Contact forces on a line: energy bounds for AAAABC with masses 1 : 3 : 1

Particles on a continuous line, at zero total momentum, have H = Σpᵢ²/2mᵢ − Σgᵢⱼ δ(xᵢ − xⱼ), with ħ = 1, masses m_A = 1, m_B = 3 and m_C = 1, and couplings g_AA = 1, g_AB = 2, g_AC = 3 and g_BC = −1. Like particles are bosons. Bound the bottom E of the spectrum of AAAABC, and test its stability.

Bounds given as decimals are rounded outwards (lower ones down, upper ones up), and decimal values of ε down. Percentages come from the printed numbers.

Pairs. If the kinetic energy is shared out as Σaᵢⱼpᵢⱼ², with pᵢⱼ conjugate to xᵢ − xⱼ, each attractive pair contributes at least −g²/4a. With μ the reduced mass, the naive a = 1/(10μ) drops the pairs' overall motion, and Hall and Post's a = (mᵢ + mⱼ)/(2μΣm) does not. Their optimized version also mixes spectators' momenta into each pᵢⱼ (particles are numbered alphabetically). Percentages are gaps to the best upper bound, relative to its size.
The attractive pairs AA, AB and AC get a = (1/5, 2/15, 1/5) and E ≥ 6 × (−5/4) + 4 × (−15/2) + 4 × (−45/4) = −165/2 (180%), or a = (1/4, 1/3, 1/4) and E ≥ 6 × (−1) + 4 × (−3) + 4 × (−9) = −54 (83%). With p₁₂ = (p₁ − p₂)/2, p₁₅ = (p₁ − p₅)/2 − (17/88)(p₂ + p₃ + p₄) − (9/88)p₆ and p₁₆ = (p₁ − p₆)/2 − (9/104)(p₂ + p₃ + p₄) − (1/104)p₅, the shares can be a = (0.18400, 0.30587, 0.49130), rounded down, and E ≥ −39.55 (34%).

Orderings. Cut space into the orderings of the particles, and split each contact's g into shares y and y′ for the two orderings that meet there. In one ordering, give the particles numbers u that step up by y from left to right. Completing the squares |∂ᵢΨ + 2mᵢuᵢΨ|², with Σmu shifted to 0, absorbs those shares and leaves the energy ε = −2[Σmu² − (Σmu)²/Σm], so E ≥ min ε. One choice is y = g/2. Another is Barta's, 2mᵢuᵢ = −∂ᵢ ln ψ for ψ = exp(−Σκᵢⱼ|xᵢ − xⱼ|) with κ = μg, and then ε is ψ's local energy. Mirror images are counted together.
Here κ = 1/2 (AA), 3/2 (AB), 3/2 (AC) and −3/4 (BC).
ordering | ε for y = g/2 | 2mu from ψ | its ε
AAAABC | −215/16 | −9/2, −7/2, −5/2, −3/2, 27/4, 21/4 | −335/8
AAAACB | −271/16 | −9/2, −7/2, −5/2, −3/2, 27/4, 21/4 | −383/8
AAABAC | −115/4 | −9/2, −7/2, −5/2, 15/4, 3/2, 21/4 | −293/8
AAABCA | −13 | −9/2, −7/2, −5/2, 15/4, 9/4, 9/2 | −275/8
AAACAB | −259/4 | −9/2, −7/2, −5/2, 15/4, 3/2, 21/4 | −257/8
AAACBA | −59/4 | −9/2, −7/2, −5/2, 15/4, 9/4, 9/2 | −299/8
AABAAC | −115/4 | −9/2, −7/2, 3/4, 1/2, 3/2, 21/4 | −251/8
AABACA | −187/4 | −9/2, −7/2, 3/4, 1/2, 9/4, 9/2 | −233/8
AABCAA | −215/16 | −9/2, −7/2, 3/4, −3/4, 7/2, 9/2 | −263/8
AACAAB | −235/4 | −9/2, −7/2, 3/4, 1/2, 3/2, 21/4 | −179/8
AACABA | −235/4 | −9/2, −7/2, 3/4, 1/2, 9/4, 9/2 | −221/8
ABAAAC | −115/4 | −9/2, −9/4, −1/2, 1/2, 3/2, 21/4 | −209/8
ABAACA | −187/4 | −9/2, −9/4, −1/2, 1/2, 9/4, 9/2 | −191/8
ACAAAB | −187/4 | −9/2, −9/4, −1/2, 1/2, 3/2, 21/4 | −149/8
BAAAAC | −115/4 | −21/4, −3/2, −1/2, 1/2, 3/2, 21/4 | −167/8
Halving is limited by AAACAB, where u = (0, 1/2, 1, 5/2, 4, 5) and E ≥ −2[197/2 − 23²/8] = −259/4 (119%). Barta's choice is limited by AAAACB, and gives E ≥ −383/8 (62%).

Best shares. Maximizing min ε, with y + y′ ≥ g at each contact, is a convex problem, whose solution is rounded here. The last column compares its multipliers with the orderings' probabilities in the best one-term trial state, each rounded so that they add up to 1.
ordering | y | ε | probability
AAAABC | 0.5, 0.5, 0.5, 1.57, 0.92 | −29.78 | 0.045 / 0.039
AAAACB | 0.5, 0.5, 0.5, 3.02, −1.92 | −29.75 | 0.043 / 0.033
AAABAC | 0.5, 0.5, 1.5, 0.43, 1.54 | −29.90 | 0.070 / 0.060
AAABCA | 0.5, 0.5, 1.66, 0.25, 1.46 | −29.86 | 0.075 / 0.070
AAACAB | 0.5, 0.5, 2.17, −0.02, 0.2 | −29.95 | 0.048 / 0.048
AAACBA | 0.5, 0.5, 2.61, −1.25, 1.8 | −29.77 | 0.075 / 0.067
AABAAC | 0.5, 1.46, 0.5, 0.5, 1.78 | −29.72 | 0.082 / 0.076
AABACA | 0.5, 1.6, 0.34, 0.93, 1.22 | −29.76 | 0.090 / 0.089
AABCAA | 0.5, 1.73, −0.5, 2.07, 0.5 | −29.77 | 0.086 / 0.082
AACAAB | 0.5, 1.46, 0.83, 0.5, 0.32 | −29.80 | 0.052 / 0.061
AACABA | 0.5, 1.74, 0.39, 0.27, 1.68 | −29.83 | 0.082 / 0.084
ABAAAC | 1.44, 0.54, 0.5, 0.5, 1.99 | −29.78 | 0.074 / 0.078
ABAACA | 1.56, 0.4, 0.5, 1.26, 1.01 | −29.81 | 0.084 / 0.091
ACAAAB | 0.81, 1.54, 0.5, 0.5, 0.44 | −29.80 | 0.051 / 0.066
BAAAAC | 0.56, 0.5, 0.5, 0.5, 2.19 | −29.84 | 0.043 / 0.056
So E ≥ −29.95, and with six decimals in y, E ≥ −29.80 (1.0%, 0.1 s).

Upper bounds. The state exp(−Σ c × gap between neighbours) is continuous if each rate c depends only on the two groups that the gap separates, and an ordering then has weight Π1/c, as does its mirror image.
Barta's ψ has c = 9/2 (A|AAABC), 21/4 (B|AAAAC), 21/4 (C|AAAAB), 8 (AA|AABC), 27/4 (AB|AAAC), 27/4 (AC|AAAB), 12 (BC|AAAA), 21/2 (AAA|ABC) and 29/4 (AAB|AAC), and the weighted mean of its ε gives E ≤ −28.84. Rates (4.5, 6.2, 5.3, 7.8, 7.6, 7.2, 11, 10, 7.9) give −29.32, and a sum of six such terms gives −29.50 (11 s).

Result. The same method bounds the fragments, whose energies are the break-up thresholds. For the whole cluster, −29.80 ≤ E ≤ −29.50. The thresholds obey E(AAABC) ≥ −18.41, E(AAAAC) ≥ −17.79, E(AAAAB) ≥ −13.00 and E(AAAC) + E(AB) ≥ −12.42, and the rest are no lower than the last, so AAAABC is stable by at least 11.